Building a superpotential for a linear potential with a Yukawa centre, one function at a time

In the continuum in three dimensions, H = −∇² + V(r) (ħ = 1, mass ½), with V(r) = r − e^(−0.5r)/r. Bound the lowest level E with ℓ = 0 and with ℓ = 1 by factorizing H. Errors are relative to the kinetic energy.

Bounds are rounded outwards (lower ones down, upper ones up). Errors come from the printed numbers, unless stated otherwise; those marked "under" are worst cases, rounded up.

For ℓ = 0 and any φ(r), let A = d/dr − 1/r + φ. On reduced radial functions H = A†A + L, where L = V + φ′ + 2φ/r − φ², so E ≥ inf L (Barta), as A†A ≥ 0. If the solution of Au = 0 has a finite norm and energy, it gives the upper bound ⟨L⟩. Maximizing inf L is a convex problem. Of 32 candidate terms, each step adds the one that does best and can be rounded and proved in interval arithmetic, with near ties going to the shorter formula. A few of the others, picked by rank, are compared with it, using unrounded and uncertified optima. The tables give each step's bounds, L at a few radii, and the time to round and prove the lower bound. Errors are measured from the middle of the node count's interval.

1. Alone, √(0.5 + r) leaves an error of 6.1%. Using a constant instead would make it 5.6 times as large, and using 1/(5 + r) instead would make it 7.9 times as large. With φ = 0.78√(0.5 + r), L = −0.3042 + 0.3916r + 1.56√(0.5 + r)/r + 0.39/√(0.5 + r) − e^(−0.5r)/r ≥ 1.702, tightest at r ≈ 1.2. Here u = r exp(−0.52(0.5 + r)^(3/2)).
2. Adding r e^(−2r) removes 71% of the error. That gain would be 92% as large with r/√(25 + r²), 64% with a constant and under 1% with 1/r. With φ = 0.8√(0.5 + r) − 0.33r e^(−2r), L = −0.32 + 0.36r + 1.6√(0.5 + r)/r + 0.4/√(0.5 + r) − e^(−0.5r)/r + 0.528r√(0.5 + r)e^(−2r) − 0.99e^(−2r) + 0.66r e^(−2r) − 0.1089r²e^(−4r) ≥ 1.751, tightest at r ≈ 0.45 and 1.5. Here u = r exp(−8(0.5 + r)^(3/2)/15 − 0.0825e^(−2r) − 0.165r e^(−2r)).
3. Adding r/√(25 + r²) removes 52% of the error. That gain would be 85% as large with r e^(−0.25r²), 46% with 1/(5 + r) and under 1% with 1/r. With φ = 0.71√(0.5 + r) − 0.09r e^(−2r) + 0.4r/√(25 + r²), φ′ = 0.355/√(0.5 + r) + 0.09(2r − 1)e^(−2r) + 10/(25 + r²)^(3/2) and L ≥ 1.7612, tightest at r ≈ 1.5.
4. Adding r e^(−0.2r) removes 94% of the error. That gain would be 99% as large with r/√(4 + r²). With φ = 0.7072√(0.5 + r) − 0.046r e^(−2r) + 0.783r/√(25 + r²) − 0.0944r e^(−0.2r), φ′ = 0.3536/√(0.5 + r) + 0.046(2r − 1)e^(−2r) + 19.575/(25 + r²)^(3/2) + 0.01888(r − 5)e^(−0.2r) and L ≥ 1.77001, tightest at r ≈ 0.73 and 1.9.
5. Adding r e^(−0.5r) removes 79% of the error. That gain would be 98% as large with e^(−2r). With φ = 0.70711√(0.5 + r) − 0.055r e^(−2r) + 1.07r/√(25 + r²) − 0.20628r e^(−0.2r) + 0.06043r e^(−0.5r), φ′ = 0.353555/√(0.5 + r) + 0.055(2r − 1)e^(−2r) + 26.75/(25 + r²)^(3/2) + 0.041256(r − 5)e^(−0.2r) + 0.030215(2 − r)e^(−0.5r) and L ≥ 1.77046, tightest at r ≈ 0.58, 1.4 and 2.7.

A validated node count gives 1.77058130 < E < 1.77058131, with a kinetic energy near 1.12.
step | lower | error | upper | error | L(0.2) | L(0.67) | L(1.2) | L(2) | L(3) | time
1 | 1.702 | 6.1% | 1.7724 | 0.16% | 2.242 | 1.770 | 1.702 | 1.775 | 1.978 | 10 ms
2 | 1.751 | 1.7% | 1.77115 | 0.051% | 1.881 | 1.760 | 1.756 | 1.770 | 1.907 | 30 ms
3 | 1.7612 | 0.84% | 1.77072 | 0.012% | 1.7657 | 1.7718 | 1.7634 | 1.7699 | 1.8378 | 70 ms
4 | 1.77001 | 0.051% | 1.7705824 | 0.000098% | 1.77743 | 1.77004 | 1.77023 | 1.77005 | 1.77465 | 0.1 s
5 | 1.77046 | 0.011% | 1.770581322 | under 2×10⁻⁶% | 1.77375 | 1.77048 | 1.77047 | 1.77054 | 1.77053 | 0.2 s

Refitting without one term multiplies the final unrounded error by ∞ (√(0.5 + r)), 24 (r e^(−2r)), 16 (r/√(25 + r²)), 8.0 (r e^(−0.2r)) and 4.6 (r e^(−0.5r)). At step 2 the dual optimum (uncertified), the lowest-energy distribution that these terms can't rule out, puts probabilities 0.214 and 0.786 at r ≈ 0.446 and 1.52. Its ⟨r⟩ ≈ 1.29 and ⟨V⟩ ≈ 0.664 compare with the true 1.31 and 0.646.

For ℓ = 1, L = V + φ′ + 4φ/r − φ².

1. Alone, √(0.5 + r) leaves an error of 9.5%. Using a constant instead would make it 2.9 times as large, and using 1/(5 + r) instead would make it 4.3 times as large. With φ = 0.7√(0.5 + r), L = −0.245 + 0.51r + 2.8√(0.5 + r)/r + 0.35/√(0.5 + r) − e^(−0.5r)/r ≥ 3.02, tightest at r ≈ 2.0. Here u = r² exp(−7(0.5 + r)^(3/2)/15).
2. Adding r/√(25 + r²) removes 95% of the error. That gain would be 93% as large with r/(1 + r²). With φ = 0.374√(0.5 + r) + 1.3r/√(25 + r²), L = −0.069938 + 0.860124r + 1.496√(0.5 + r)/r + 0.187/√(0.5 + r) − 0.9724r√(0.5 + r)/√(25 + r²) + 6.5/√(25 + r²) − e^(−0.5r)/r − 1.69r²/(25 + r²) − 1.3r²/(25 + r²)^(3/2) ≥ 3.1348, tightest at r ≈ 0.96 and 2.4. Here u = r² exp(−187(0.5 + r)^(3/2)/750 − 1.3√(25 + r²)).
3. Adding r e^(−0.04r²) removes 59% of the error. That gain would be 79% as large with r/(25 + r²). With φ = 0.39√(0.5 + r) + 1.48r/√(25 + r²) − 0.052r e^(−0.04r²), φ′ = 0.195/√(0.5 + r) + 37/(25 + r²)^(3/2) + 0.00208(2r² − 25)e^(−0.04r²) and L ≥ 3.1385, tightest at r ≈ 1.3 and 2.9.

A validated node count gives 3.1410770 < E < 3.1410771, with a kinetic energy near 1.27.
step | lower | error | upper | error | L(0.6) | L(1.3) | L(2) | L(2.9) | L(4) | time
1 | 3.02 | 9.5% | 3.1487 | 0.60% | 4.05 | 3.17 | 3.03 | 3.12 | 3.41 | 10 ms
2 | 3.1348 | 0.49% | 3.14126 | 0.014% | 3.1463 | 3.1369 | 3.1369 | 3.1391 | 3.2060 | 50 ms
3 | 3.1385 | 0.20% | 3.141089 | 0.00094% | 3.1810 | 3.1385 | 3.1401 | 3.1387 | 3.1521 | 50 ms

At step 3 the dual optimum (uncertified), the lowest-energy distribution that these terms can't rule out, puts probabilities 0.534 and 0.466 at r ≈ 1.38 and 2.93. Its ⟨r⟩ ≈ 2.10 and ⟨V⟩ ≈ 1.87 compare with the true 2.11 and 1.88.

These factorizations alone put the excitation energy between 1.3679 and 1.3707.